Two spinless fermions on a ring with a barrier

Two spinless fermions (ħ = m = 1) move in the continuum on a ring of circumference 12, with −6 ≤ x ≤ 6, in the potential v(x) = χ[−0.25, 0.25], where χ is 1 on its interval and 0 elsewhere. They have the softened dipolar repulsion w(r) = 2/(r² + 0.5625)^(3/2) along the chord r = (12/π)|sin(πΔx/12)|. E is the lowest level without flux. What does a flux Φ of half a quantum do?

Bounds, including those on w and one-particle levels, are rounded outwards (lower ones down, upper ones up). Gaps come from the printed numbers.

The lowest one-particle levels are:
Φ | orbital | free wavenumber | energy to first order in v | certified at least
0 | 1 | 0 | 0 + 0.0417 | 0.0205
0 | 2, 3 | ±(1/6)π | 0.1371 + 0.0417 ± 0.0412 | 0.1375, 0.2050
0 | 4, 5 | ±(1/3)π | 0.5483 + 0.0417 ± 0.0398 | 0.5501, 0.6281
0 | 6, 7 | ±(1/2)π | 1.2337 + 0.0417 ± 0.0375 | 1.2376, 1.3154
½ | 1, 2 | ±(1/12)π | 0.0343 + 0.0417 ± 0.0415 | 0.0343, 0.0860
½ | 3, 4 | ±(1/4)π | 0.3084 + 0.0417 ± 0.0406 | 0.3094, 0.3844
Dropping w gives E ≥ 0.0205 + 0.1375 = 0.1580, and w ≥ w(12/π) ≥ 0.033 raises that to 0.1910.

A preliminary trial state gives E ≤ 0.23. Bazley's inequality w ≥ P[P(w + c)⁻¹P]⁻¹P − c holds for any projection P and shift c > 0. If P keeps the orbital products with energy under the cutoff 0.23 + c, all others stay at or above 0.23, and a finite matrix gives the bound. For the orbitals (1,2) alone, ⟨w⟩ ≈ 0.625 − 0.536 ≈ 0.089 would become 1/2.737 − 0.3 ≈ 0.065 at c = 0.3. The cutoff 0.53 keeps (1,2), (1,3) and (2,3), where 1/(w + 0.3) ≈ [[2.737, 0, 0.139], [0, 2.674, 0], [0.139, 0, 2.391]]. From unrounded entries and orbital energies, H becomes [[0.2245, 0, −0.0213], [0, 0.2995, 0], [−0.0213, 0, 0.4621]], which gives 0.222. The final trial state's main configurations in the first eight orbitals have these uncertified weights.
orbitals | energy | in that matrix's lowest state | in the final trial state
(1,2) | 0.0205 + 0.1375 = 0.1580 | 0.9921 | 0.9764
(2,3) | 0.1375 + 0.2050 = 0.3425 | 0.0079 | 0.0117
(3,4) | 0.2050 + 0.5501 = 0.7551 | left out | 0.0055
(2,5) | 0.1375 + 0.6281 = 0.7656 | left out | 0.0047
(1,4) | 0.0205 + 0.5501 = 0.5706 | left out | 0.0008
(5,6) | 0.6281 + 1.2376 = 1.8657 | left out | 0.0003
(4,7) | 0.5501 + 1.3154 = 1.8655 | left out | 0.0003
all others | – | under 0.0005 | 0.0003

Rayleigh–Ritz gives upper bounds, and gaps are relative to w's effect, 0.0703.
c | cutoff | states | lower | upper | gap | time
0.3 | 0.53 | 3 | 0.222 | 0.242 | 28% | 20 ms
1 | 1.23 | 10 | 0.2272 | 0.2302 | 4.3% | 20 ms
3 | 3.23 | 31 | 0.22819 | 0.22873 | 0.77% | 30 ms
10 | 10.23 | 112 | 0.228311 | 0.228330 | 0.027% | 40 ms
So 0.228311 ≤ E ≤ 0.228330. The trial state has ⟨w⟩ ≈ 0.0601 and largest natural occupations 0.993, 0.993, 0.006, 0.006.

The same method encloses the other state.
state | bound without w | main orbitals and weight | lower | upper | minus E
lowest level at Φ = ½ | 0.1203 | (1,2), 98% | 0.1929687 | 0.1929757 | [−0.0353613, −0.0353353]
The flux lowers the ground state by between 0.0353353 and 0.0353613.

Other repulsions give:
w | ground state at Φ = 0 | at Φ = ½ | shift
0.2/(r² + 0.5625)^(3/2) | [0.16659, 0.16660] | [0.12930, 0.12931] | [−0.03730, −0.03728]
0.5/(r² + 0.5625)^(3/2) | [0.17847, 0.17848] | [0.14157, 0.14159] | [−0.03691, −0.03688]
1/(r² + 0.5625)^(3/2) | [0.19644, 0.19645] | [0.16015, 0.16017] | [−0.03630, −0.03627]
3/(r² + 0.5625)^(3/2) | [0.25714, 0.25715] | [0.22249, 0.22250] | [−0.03466, −0.03464]